How many s, p and d electrons does Np⁸¹⁺ have?

Np⁸¹⁺ (magnesium-like neptunium) has 12 electrons and a fixed nucleus, with H = Σᵢ(−½∇ᵢ² − 93/rᵢ) + W (continuum, nonrelativistic, atomic units), where W sums 1/rᵢⱼ over 66 pairs. Let n count the electrons with orbital angular momentum l. Bound ⟨n⟩ in an exact ground state, of energy E.

Bounds are rounded outwards (lower ones down, upper ones up). The gap and percentages come from the printed numbers.

The Hartree–Fock determinant [Ne] 3s² ¹S gives E ≤ −17297. So for any number t, a lower bound L on H + tn gives, in the ground state, t⟨n⟩ ≥ L − E ≥ L + 17297. Smearing the 12 electrons to Gaussians of width s lowers their repulsion, and their difference from a screening charge (charges q shaped like exp(−r²/a²)) has a positive Coulomb energy. Dropping that square gives Onsager's inequality W ≥ Σᵢu(rᵢ) − D, with u(r) = maxₛ[Σq erf(r/√(a² + s²))/r − 1/(√(2π)s)] and D = ΣΣqq′/√(π(a² + a′²)). That leaves independent electrons, whose lowest levels we add up. At t = 0, (q, a) = (1.8, 0.016), (6.7, 0.049), (3.4, 0.12) gives D ≤ 1004.05 (the unrounded sum of self-energies near 80.8, 365, 38.4 and cross terms near 264, 57.0, 198). At a few radii, with one term for each Gaussian and the smeared electron's self-energy last, adding the terms as rounded:

r | best s | u(r) | screened charge 93 − ru
0.01 | 0.011 | 96 + 149 + 32 − 36 = 241 | 90.6
0.02 | 0.014 | 73 + 141 + 31 − 28 = 217 | 88.7
0.05 | 0.025 | 35.4 + 107.4 + 29.6 − 16.0 = 156.4 | 85.2
0.1 | 0.046 | 17.9 + 64.6 + 24.8 − 8.7 = 98.6 | 83.1
0.2 | 0.097 | 9.0 + 33.2 + 15.9 − 4.1 = 54.0 | 82.2

Lower bounds on the filled levels of −½∇² − 93/r + u are 1s² −4098.72, 2s² −941.02, 2p⁶ −926.13, 3s² −400.66, so E ≥ −16437.58 − 1004.05 ≥ −17442. That gap, 145 or 0.84% of the upper bound's size, gets divided by t, so t can't be small, while a large t distorts the atom.

The term tn shifts every level of one l by t, so t > 0 bounds the count from below and t < 0 from above. Each time the screening is refitted and the levels are refilled. An l that the determinant leaves empty is only lowered. The table has the best t of a round series, and, if that gives information, a smaller and a larger one.

l | t | L | count
s | 200 | −16631 | ≥ 3.3
s | 500 | −15431 | ≥ 3.7
s | 1000 | −14333 | ≥ 2.9
s | −300 | −19242 | ≤ 6.5
s | −700 | −21642 | ≤ 6.3
s | −1500 | −30612 | ≤ 8.9
p | 200 | −16242 | ≥ 5.2
p | 500 | −14442 | ≥ 5.7
p | 1000 | −14129 | ≥ 3.1
p | −200 | −19031 | ≤ 8.7
p | −500 | −21431 | ≤ 8.3
p | −1000 | −26333 | ≤ 9.1
d | −200 | −17813 | ≤ 2.6
d | −500 | −18413 | ≤ 2.3
d | −1000 | −22959 | ≤ 5.7

With the s levels raised by 500, (q, a) = (1.8, 0.016), (6.3, 0.047), (3.9, 0.11) gives D ≤ 1033.60 and, per electron, the lower bounds 1s² −3594.54, 2p⁶ −923.71, 2s² −438.90, 3p² −393.87, so H + tn ≥ −14396.88 − 1033.60 ≥ −15431. Compared with t = 0, the filling has 2 more in 3p, with 2 fewer in 3s. Hence the s count is ≥ (−15431 + 17297)/500 ≥ 3.7.

With the s levels lowered by 700, (q, a) = (1.8, 0.016), (6.7, 0.049), (3.4, 0.12) gives D ≤ 1004.05 and, per electron, the lower bounds 1s² −4798.72, 2s² −1641.02, 3s² −1100.66, 2p⁶ −926.13, so H + tn ≥ −20637.58 − 1004.05 ≥ −21642. The filling is that of t = 0. Hence the s count is ≤ (−21642 + 17297)/(−700) ≤ 6.3.

With the p levels lowered by 500, (q, a) = (1.8, 0.016), (6.3, 0.047), (3.9, 0.11) gives D ≤ 1033.60 and, per electron, the lower bounds 1s² −4094.54, 2p⁶ −1423.71, 2s² −938.90, 3p² −893.87, so H + tn ≥ −20396.88 − 1033.60 ≥ −21431. Compared with t = 0, the filling has 2 more in 3p, with 2 fewer in 3s. Hence the p count is ≤ (−21431 + 17297)/(−500) ≤ 8.3.

Taking the best rows, and that each count lies between 0 and 12:

l | determinant | certified
s | 2 + 2 + 2 | 3.7 to 6.3
p | 6 | 5.7 to 8.3
d | 0 | 0.0 to 2.3

The lower bounds account for 9.4 of the 12 electrons, or 78%. The table shows a positive mean count for s and p, and leaves that open for d.